Exactly solvable pieces for the spin-2 Heisenberg model on a bond-depleted body-centred cubic lattice, J = (1, 1, 1)

Spins 2 sit on an infinite body-centred cubic lattice with 1/6 of its bonds removed. Its 3D cell has three sites (A1, A2, B), and B(−1,−1,0) is B shifted by (−1,−1,0) cells. Each cell's ten bonds form three symmetry classes:
class 1, J₁ = 1: A1–B, A1–B(−1,−1,0), A2–B, A2–B(1,1,0) (making one-dimensional strands)
class 2, J₂ = 1: A1–A2(0,0,1), A1–A2(−1,−1,1) (making chains)
class 3, J₃ = 1: A1–A1(1,0,0), A1–A1(0,1,0), A2–A2(1,0,0), A2–A2(0,1,0) (making sheets)
H = Σ J Sᵢ·Sⱼ counts each bond once, with ħ = 1. Bound the ground-state energy per site, e.

Decimal bounds are rounded outwards (lower ones down, upper ones up). Gaps and percentages come from the printed numbers.

Let cₖ be the mean of ⟨S·S⟩ over class k. The classes have 4/3, 2/3 and 4/3 bonds per site, so e = (4/3)c₁ + (2/3)c₂ + (4/3)c₃. An operator inequality on a small piece, averaged over its symmetry copies, constrains c₁, c₂ and c₃ in any state. Minimizing e under such constraints gives a lower bound. A piece's sites are numbered as listed, and a sum of spins shares its letter with its quantum number.

Single bonds allow −6 ≤ c₁, c₂, c₃ ≤ 4, so e ≥ −20, with the optimum c = (−6, −6, −6).

Stars.
(a) On the four-arm star {B, A1, A2, A1(1,1,0), A2(−1,−1,0)}, K = S₂+S₃+S₄+S₅ and T = S₁+K give S₁·K = (1/2)T(T+1) − (1/2)K(K+1) − 3, with minimum −18 at (K, T) = (8, 6) (next −16 at (7, 5), then −14 at (6, 4)). Its four bonds of class 1 give 4c₁ ≥ −18, which the last optimum's −24 violates.
(b) On the eight-arm star {A1, B, A1(1,0,0), A1(−1,0,0), A1(0,1,0), A1(0,−1,0), A2(0,0,1), B(−1,−1,0), A2(−1,−1,1)}, K = S₂+…+S₉ and T = S₁+K give S₁·K = (1/2)T(T+1) − (1/2)K(K+1) − 3, with minimum −34 at (K, T) = (16, 14) (next −32 at (15, 13), then −30 at (14, 12)). Its bonds 1–2, 1–8 (class 1), 1–7, 1–9 (class 2) and 1–3, 1–4, 1–5, 1–6 (class 3) give 2c₁ + 2c₂ + 4c₃ ≥ −34, which the last optimum's −48 violates.
By (a) and (b), e = (1/6)(4c₁) + (1/3)(2c₁ + 2c₂ + 4c₃) ≥ −3 − 34/3 = −43/3, now at c = (−9/2, −4, −17/4).

Complete multipartite pieces.
(c) On the square {A1, A2(−1,−1,0), B, B(−1,−1,0)} (opposite corners first), K = S₁+S₂, L = S₃+S₄ and T = K+L give K·L = (1/2)T(T+1) − (1/2)L(L+1) − (1/2)K(K+1), with minimum −20 at (K, L, T) = (4, 4, 0) (next −19 at (4, 4, 1)). Its four bonds of class 1 give 4c₁ ≥ −20, which the last optimum's −18 satisfies.
They gain nothing, as c = (−9/2, −4, −17/4) still satisfies all 9 inequalities kept for these pieces. The others aren't listed here.

Trial states give upper bounds.
Put B down and A1 and A2 up, reversing with each step along the first, second or third axis. Then 4 of 4, 2 of 2 and 4 of 4 bonds are antiparallel, so c = (−4, −4, −4) and e ≤ −40/3 < −13.3333.
On each antiparallel bond, with i up and j down, now apply exp(−2iθ SˣᵢSʸⱼ), and write s = sin θ, u = cos θ. These gates commute, and a partner of spin S shortens a site's mean spin by u^(2S). Summing 2S over a site's partners gives m = 32 (A1, A2) and 16 (B). With g = uᵐ⁻¹, a gated bond's ⟨S·S⟩ is multiplied by gᵢgⱼ + s(gᵢ + gⱼ):
  c₁ = −4u⁴⁶ − 4su¹⁵ − 4su³¹
  c₂ = −4u⁶² − 8su³¹
  c₃ = −4u⁶² − 8su³¹
At s = 0.04, c ≈ (−4.16953, −4.11844, −4.11844) and e ≤ −13.7962.

Each row keeps the pieces above it, except in the last column. Gaps run from the exact fractions above to the −13.7962 of the gated state, relative to its magnitude.
pieces added | inequalities kept for these pieces (the strongest for each left side) | e ≥ | gap | e ≥ from these and single bonds
single bonds | 6 | −20.0000 | 45% | −20.0000
stars | 18 | −14.3334 | 3.9% | −14.3334
complete multipartite pieces | 9 | −14.3334 | 3.9% | −15.3334
The last column also rests on:
  2c₁ + 2c₂ + 4c₃ ≥ −36, from equal weights on the complete bipartite graph of 2 + 4 sites {A1, A1(1,1,0), B, A1(1,0,0), A1(0,1,0), A2(0,0,1)}
  for complete multipartite pieces, e = (1/6)(4c₁) + (1/3)(2c₁ + 2c₂ + 4c₃) ≥ −10/3 − 12 = −46/3
Of the inequalities kept in all rows together, 23 aren't printed above, as no bound in the table needs them.

So −14.3334 ≤ e ≤ −13.7962. The gated state leaves slack 1.3219 in (a) and 0.9503 in (b). Multiplied by 1/6 and 1/3, that is 41% and 59% of the gap of 0.5372. With e ≤ −13.7962, single bonds and the lettered inequalities force −4.500 ≤ c₁ ≤ −3.694; c₂ ≤ 0.306; c₃ ≤ −2.847.

Varying J₃ alone also uses:
  2c₁ + 2c₂ ≥ −18, from equal weights on the four-arm star {A1, B, A2(0,0,1), B(−1,−1,0), A2(−1,−1,1)}
  2c₁ + 4c₃ ≥ −26, from equal weights on the six-arm star {A1, B, A1(1,0,0), A1(−1,0,0), A1(0,1,0), A1(0,−1,0), B(−1,−1,0)}
The bound is then a broken line:
J₃ | optimal c | e ≥
0 to 1 | (−9/2, −9/2, −4) | −9 − (16/3)J₃
1 to 2 | (−9/2, −4, −17/4) | −26/3 − (17/3)J₃